The Ising ferromagnet in a field on a three-dimensional net with coordination 4 and 6, from its Lee–Yang zeros

The infinite net has sites A, B, C and D in each cell (r₁,r₂,r₃). The bonds are A–B(−1,0,0), A–B(−1,−1,0), A–D, A–D(0,−1,−1), B–C, B–C(0,1,0), C–C(0,0,1), C–D, C–D(0,−1,0) and their translates, where a bare letter means cell 0. Relative to all spins up, each bond of unlike spins has weight u = e^(−2βJ) = 2/3, and each down spin z = e^(−2βh) = 1/3. Bound p = lim (ln Z)/N per site.

Bounds, including that on the zeros' angle, are rounded outwards (lower ones down, upper ones up). Gaps come from the printed numbers.

By Lee and Yang all zeros lie at z = e^(iθ), so p is the mean of g(x) = ½ ln(4/9 + (1/3)x) over x = 2 − 2cos θ in [0, 4], and g's derivatives alternate in sign. The cluster expansion p = Σ bₖzᵏ gives cₖ = ⟨cos kθ⟩ = −k bₖ, and then ⟨x⟩ = 2 − 2c₁, ⟨x²⟩ = 6 − 8c₁ + 2c₂, and so on.

A cell has three sites of coordination 4 and one site of coordination 6, nine bonds, no triangles and two four-rings. Expanding the density of down spins on Weitz's tree of self-avoiding walks gives, per cell of four sites:
4b₁ = 3u⁴ + u⁶, so c₁ = −124/729
4b₂ = 4u⁶ − (3/2)u⁸ − 3u¹⁰ − (3/2)u¹², so c₂ ≈ −0.1145
4b₃ = 8u⁸ − 10u¹⁰ − 5u¹² − 5u¹⁴ + 10u¹⁶ + (10/3)u¹⁸, so c₃ ≈ −0.07541
4b₄ = 17u¹⁰ − 29u¹² − 14u¹⁴ − (43/4)u¹⁶ + 66u¹⁸ + (31/2)u²⁰ − 37u²² − (35/4)u²⁴, so c₄ ≈ −0.05082
4b₅ = 43u¹² − 82u¹⁴ − 65u¹⁶ − 18u¹⁸ + (1998/5)u²⁰ − 29u²² − 395u²⁴ − 20u²⁶ + 142u²⁸ + (126/5)u³⁰, so c₅ ≈ −0.04186
4b₆ = 119u¹⁴ − 230u¹⁶ − (1088/3)u¹⁸ + 55u²⁰ + 2410u²² − (2535/2)u²⁴ − 2667u²⁶ + (1239/2)u²⁸ + 2095u³⁰ − 141u³² − 554u³⁴ − 77u³⁶, so c₆ ≈ −0.03343
The next cₖ are about −0.0267, −0.0192, −0.0129.

For k = 0, 1, …, the moments mₖ = ⟨xᵏ⟩ begin 1, 1706/729, 1263362/177147, then about 23.8794, 83.7422, 301.808. The means of (4 − x)xᵏ begin 1210/729, 394870/177147, then about 4.64748, 11.7753, 33.1606. These means, and the rules and series below, use the unrounded cₖ.

A Gauss, Radau or Lobatto rule replaces the spectrum by a few weighted nodes with the same moments up to order K, fixing none, one or both ends of x's range as nodes. The others are the roots of a polynomial that is orthogonal under the weight which vanishes at those ends. The rule integrates a Hermite interpolant of g, whose remainder has one sign, so rules with a node at 0 give lower bounds and the others upper bounds.
K = 1: Lobatto gives (605/1458) g(0) + (853/1458) g(4) ≈ −0.168249 + 0.168308, so p ≥ 0.00005.
   Gauss gives g(1706/729), so p ≤ 0.102.
K = 2: Radau gives 0.2321 g(0) + 0.7679 g(3.047) ≈ −0.094 + 0.145, so p ≥ 0.051.
   Radau gives 0.6247 g(1.343) + 0.3753 g(4) ≈ −0.0357 + 0.1080, so p ≤ 0.073.
K = 3: Lobatto gives 0.14767 g(0) + 0.55827 g(2.085) + 0.29406 g(4) ≈ −0.0599 + 0.0364 + 0.0846, so p ≥ 0.0611.
   Gauss, from the roots of x² − 4.3437x + 3.0334, gives 0.4351 g(0.8743) + 0.5649 g(3.469) ≈ −0.0667 + 0.1329, so p ≤ 0.0662.
K = 4: Radau, from the roots of x² − 5.1129x + 5.3775, gives 0.10117 g(0) + 0.42973 g(1.4804) + 0.46910 g(3.6325) ≈ −0.0410 − 0.0138 + 0.1182, so p ≥ 0.0634.
   Radau, from the roots of x² − 3.3459x + 1.6934, gives 0.32275 g(0.62159) + 0.446365 g(2.7243) + 0.230883 g(4) ≈ −0.06911 + 0.06740 + 0.06642, so p ≤ 0.0648.

Gaps are relative to the last row's midpoint, p ≈ 0.0642.
K | p ≥ | p ≤ | gap/p
5 | 0.06398 | 0.06434 | 0.56%
6 | 0.064134 | 0.064232 | 0.15%
7 | 0.064176 | 0.064205 | 0.045%
8 | 0.0641886 | 0.0641966 | 0.012%
9 | 0.0641920 | 0.0641944 | 0.0037%
These rules and 9 exact moments took 4 s. The cluster expansion begins with about 0.05670 + 0.006363 + 0.0009310 + 0.0001569 ≈ 0.06415. Over a range of z, K = 8 gives:
z | p ≥ | p ≤
1/10 | 0.017608 | 0.017609
1/4 | 0.046554 | 0.046556
1/3 | 0.064188 | 0.064197
1/2 | 0.10352 | 0.10379
3/4 | 0.1728 | 0.1800
9/10 | 0.210 | 0.241

The magnetization is M = ⟨(8/9)/(4/9 + (1/3)x)⟩. That function's derivatives have the opposite signs, so the K = 9 rules swap sides and give 0.853825 ≤ M ≤ 0.853871. The lowest node of the upper rule for p, x = 0.229, proves that zeros come within 0.484 radians of z = 1.